Choosing moments to bound the energy of a C₁₂H₁₂ non-Kekulé diradical with one hexagon in the Pariser–Parr–Pople model

The molecule is C₁₂H₁₂, with the SMILES [CH2]C=Cc1ccc(C([CH2])=C)cc1. Its 12 carbons, numbered in that order, have one π orbital each, and the 12 bonds are 1–2–…–9, 11–12, 4–12, 7–11 and 8–10. The Hamiltonian is H = −t Σ hᵢⱼ + U Σ nᵢ↑nᵢ↓ + Σ Vᵢⱼ(nᵢ − 1)(nⱼ − 1), where hᵢⱼ = Σσ (c†ᵢσ cⱼσ + h.c.) hops along a bond. Here t = 2.4 eV and U = 8 eV. The geometry is idealized as flat, with bonds of 1.4 Å, regular rings, radial bonds from the rings and 120° angles in the chains; 1–2–3–4, 2–3–4–12 and 6–7–8–10 are trans. The last sum has each pair of atoms once. At r Å apart, Vᵢⱼ is the screened form U/(2√(1 + 0.6117r²)) rounded to 0.01 eV, which at the shortest distances gives 2.70 eV at 1.40 Å, 1.87 eV at 2.42 Å and 1.66 eV at 2.80 Å.

E₀ is the lowest energy of this finite lattice model with 12 π electrons. Which of 10 families of constraints raise a lower bound on it most cheaply?

Bounds are rounded outwards (lower ones down, upper ones up), and in the table of candidates, shares between 1.5% and 2% are rounded down. Unless stated otherwise, gaps and percentages come from the printed numbers.

The Hückel levels are ±5.414, ±4.397, ±3.229, ±2.400, ±2.070 and 0 (twice) eV, so 12 free electrons leave an open shell, with two in the two orbitals at 0 eV, at a total of −35.02 eV. With the interaction, the best determinant found, with Sᶻ = 1, gives E₀ ≤ −20.511 eV, and a Lanczos vector of spin 1 over 853,776 determinants gives E₀ ≤ −22.376 eV. Their difference, 1.865 eV, serves as the correlation energy.

A ground state makes the matrix ⟨A†B⟩ positive semidefinite for A, B in any list of operators, and has ⟨A†(Σnᵢ − 12)⟩ = 0, so the least ⟨H⟩ under these conditions is a lower bound. The first list has 1, cᵢσ, nᵢ, nᵢ↑nᵢ↓, cᵢ↑cᵢ↓, the spins Sᵢ and their adjoints. Averaging over spin rotations and particle–hole conjugation leaves 311 unknown moments, and the bound is −35.021 eV, which up to rounding is no better than dropping the interaction. No state has the optimal moments found. They make atom 8 empty, single and double with probabilities p₀ = 0.000, p₁ = 1.000 and p₂ = 0.000, for which Cauchy–Schwarz limits √(⟨h₇₈⟩² + ⟨h₈₉⟩² + ⟨h₈,₁₀⟩²) to √(8p₁)(√p₀ + √p₂) = 0.00, yet they have √(0.733² + 1.308² + 1.308²) = 1.99.

At atom 4 the equations of motion are
  [c₄↑, H] = −2.4c₃↑ − 2.4c₅↑ − 2.4c₁₂↑ + 8n₄↓c₄↑ + φc₄↑,
  [n₄↓c₄↑, H] = 8n₄↓c₄↑ + φn₄↓c₄↑ − 2.4(n₄↓c₃↑ − S⁻₄c₃↓ + c†₃↓c₄↑c₄↓) − 2.4(n₄↓c₅↑ − S⁻₄c₅↓ + c†₅↓c₄↑c₄↓) − 2.4(n₄↓c₁₂↑ − S⁻₄c₁₂↓ + c†₁₂↓c₄↑c₄↓),
where φ = 2.7(n₃ − 1) + 2.7(n₅ − 1) + 2.7(n₁₂ − 1) + 1.87(n₂ − 1) + … is the potential of the other atoms.
They suggest some of these 10 candidates, each taken together with adjoints, spin-rotated images and i ↔ j:
- Hubbard operators: nᵢ↓cᵢ↑ on the 12 atoms
- bond hops: c†ᵢσ cⱼσ′ on the 12 bonds
- spin-dressed electrons: Sᶻᵢcⱼ↑ + S⁻ᵢcⱼ↓ on the 12 bonds
- pair-dressed holes: c†ⱼ↓cᵢ↑cᵢ↓ on the 12 bonds
- exchange operators: Sᵢ·Sⱼ on the 12 bonds
- assisted hops: Σσ (nᵢ,−σ − ½)c†ᵢσ cⱼσ on the 12 bonds
- distant spin dressings: Sᶻᵢcₖ↑ + S⁻ᵢcₖ↓ on the 15 pairs i, k two bonds apart
- distant charge dressings: nᵢcₖ↑ on the 15 pairs i, k two bonds apart
- two-site density matrices: ρ ⪰ 0 on the 12 bonds
- three-site density matrices: ρ ⪰ 0 on the 15 connected triples

Each round tries every candidate left. The table gives the share of the remaining gap that it closes, and in brackets the moments that it adds. Of those that close at least 2% and a third of the round's largest share, the best per added moment is kept. A row ends when its family is kept. We stop after six rounds. Figures for sets whose bounds aren't printed use unrounded values.

candidate | round 1 | round 2 | round 3 | round 4 | round 5 | round 6
Hubbard operators | 77% (97) | 68% (85)
bond hops | 81% (369) | 74% (369) | 37% (369) | 47% (354)
spin-dressed electrons | 0% (249) | 42% (237) | 42% (357)
pair-dressed holes | 43% (222) | 21% (222) | 8% (342) | 4% (576) | 12% (546) | 7% (486)
exchange operators | 0% (186) | 0% (186) | 0% (186) | 0% (186) | 0.1% (288) | 0% (243)
assisted hops | 38% (750) | 24% (738) | 6% (738) | 1.6% (738) | 12% (708) | 11% (588)
distant spin dressings | 0% (345) | 12% (345) | 25% (489) | 17% (789) | 24% (759) | 17% (759)
distant charge dressings | 0% (345) | 4% (345) | 17% (489) | 10% (785) | 8% (785) | 8% (725)
two-site density matrices | 30% (12)
three-site density matrices | 64% (552) | 48% (540) | 30% (510) | 29% (435) | 25% (375)

round | added | moments | largest block | seconds for the kept set | E₀ ≥ | gap/correlation energy
1 | two-site density matrices | 323 | 13 | 0.09 | −31.243 | 475%
2 | Hubbard operators | 408 | 24 | 0.1 | −25.232 | 153%
3 | spin-dressed electrons | 765 | 48 | 0.2 | −24.028 | 89%
4 | bond hops | 1119 | 48 | 1 | −23.245 | 47%
5 | three-site density matrices | 1494 | 48 | 1.8 | −23.026 | 35%
6 | distant spin dressings | 2253 | 78 | 4.0 | −22.917 | 29%

The spin-dressed electrons work together with the two-site density matrices: they raise the bound by under 0.001 eV in round 1, but by 3.702 eV in round 2. Once the Hubbard operators are in, the gain from bond hops falls from 6.567 eV to 1.067 eV. Leaving one family out of the final set multiplies its gap by 1.00 (two-site density matrices), 1.43 (Hubbard operators), 1.70 (spin-dressed electrons), 1.95 (bond hops), 1.22 (three-site density matrices) and 1.20 (distant spin dressings).

Here are some uncertified moments of the optima found, beside the trial state's. Some spin correlations are left out.

moment | round 1 | round 2 | round 6 | trial state
⟨n₁↑n₁↓⟩ | 0.066 | 0.090 | 0.110 | 0.110
⟨n₂↑n₂↓⟩ | 0.066 | 0.156 | 0.159 | 0.162
⟨n₃↑n₃↓⟩ | 0.066 | 0.116 | 0.137 | 0.136
⟨n₄↑n₄↓⟩ | 0.049 | 0.172 | 0.180 | 0.186
⟨n₅↑n₅↓⟩ | 0.058 | 0.147 | 0.158 | 0.168
⟨h₁₂⟩ | 1.350 | 1.403 | 1.375 | 1.379
⟨h₂₃⟩ | 1.351 | 1.152 | 1.097 | 1.094
⟨h₃₄⟩ | 1.015 | 0.997 | 0.994 | 0.898
⟨h₄₅⟩ | 1.175 | 1.068 | 1.045 | 1.082
⟨h₄,₁₂⟩ | 1.171 | 1.067 | 1.044 | 1.081
⟨S₁·S₂⟩ | – | – | −0.367 | −0.366
⟨S₂·S₃⟩ | – | – | −0.242 | −0.234
⟨S₃·S₄⟩ | – | – | −0.193 | −0.150
⟨S₄·S₅⟩ | – | – | −0.188 | −0.192

The mean occupations per one-electron orbital, each rounded on its own, are:

level | round 1 | round 2 | round 6 | trial state
−5.414 | 1.988 | 1.977 | 1.952 | 1.955
−4.397 | 2.000 | 1.964 | 1.940 | 1.935
−3.229 | 1.995 | 1.933 | 1.907 | 1.901
−2.400 | 2.000 | 1.897 | 1.897 | 1.904
−2.070 | 1.981 | 1.863 | 1.861 | 1.858
0.000 | 1.000 | 1.000 | 1.000 | 1.000
2.070 | 0.019 | 0.137 | 0.139 | 0.142
2.400 | 0.000 | 0.103 | 0.103 | 0.096
3.229 | 0.005 | 0.067 | 0.093 | 0.099
4.397 | 0.0003 | 0.036 | 0.060 | 0.065
5.414 | 0.012 | 0.023 | 0.048 | 0.045

With the multipliers checked in interval arithmetic, the families kept give −22.917 ≤ E₀ ≤ −22.376 eV. For the plain Hubbard model on the same graph, in units of t, here is the bracket with the first list and Hubbard operators, and the share of it that one more family closes.

model | Hubbard, U = 1t | Hubbard, U = 2t | Hubbard, U = 4t
E₀ ≤ | −12.006 | −9.848 | −6.755
E₀ ≥ | −12.333 | −10.521 | −7.933
bond hops | 2% | 5% | 7%
spin-dressed electrons | 64% | 60% | 54%
pair-dressed holes | 10% | 9% | 7%
exchange operators | 0% | 0% | 0%
assisted hops | 0% | 0% | 0%
distant spin dressings | 54% | 43% | 28%
distant charge dressings | 19% | 11% | 5%
two-site density matrices | 0% | 0% | 0%
three-site density matrices | 31% | 28% | 29%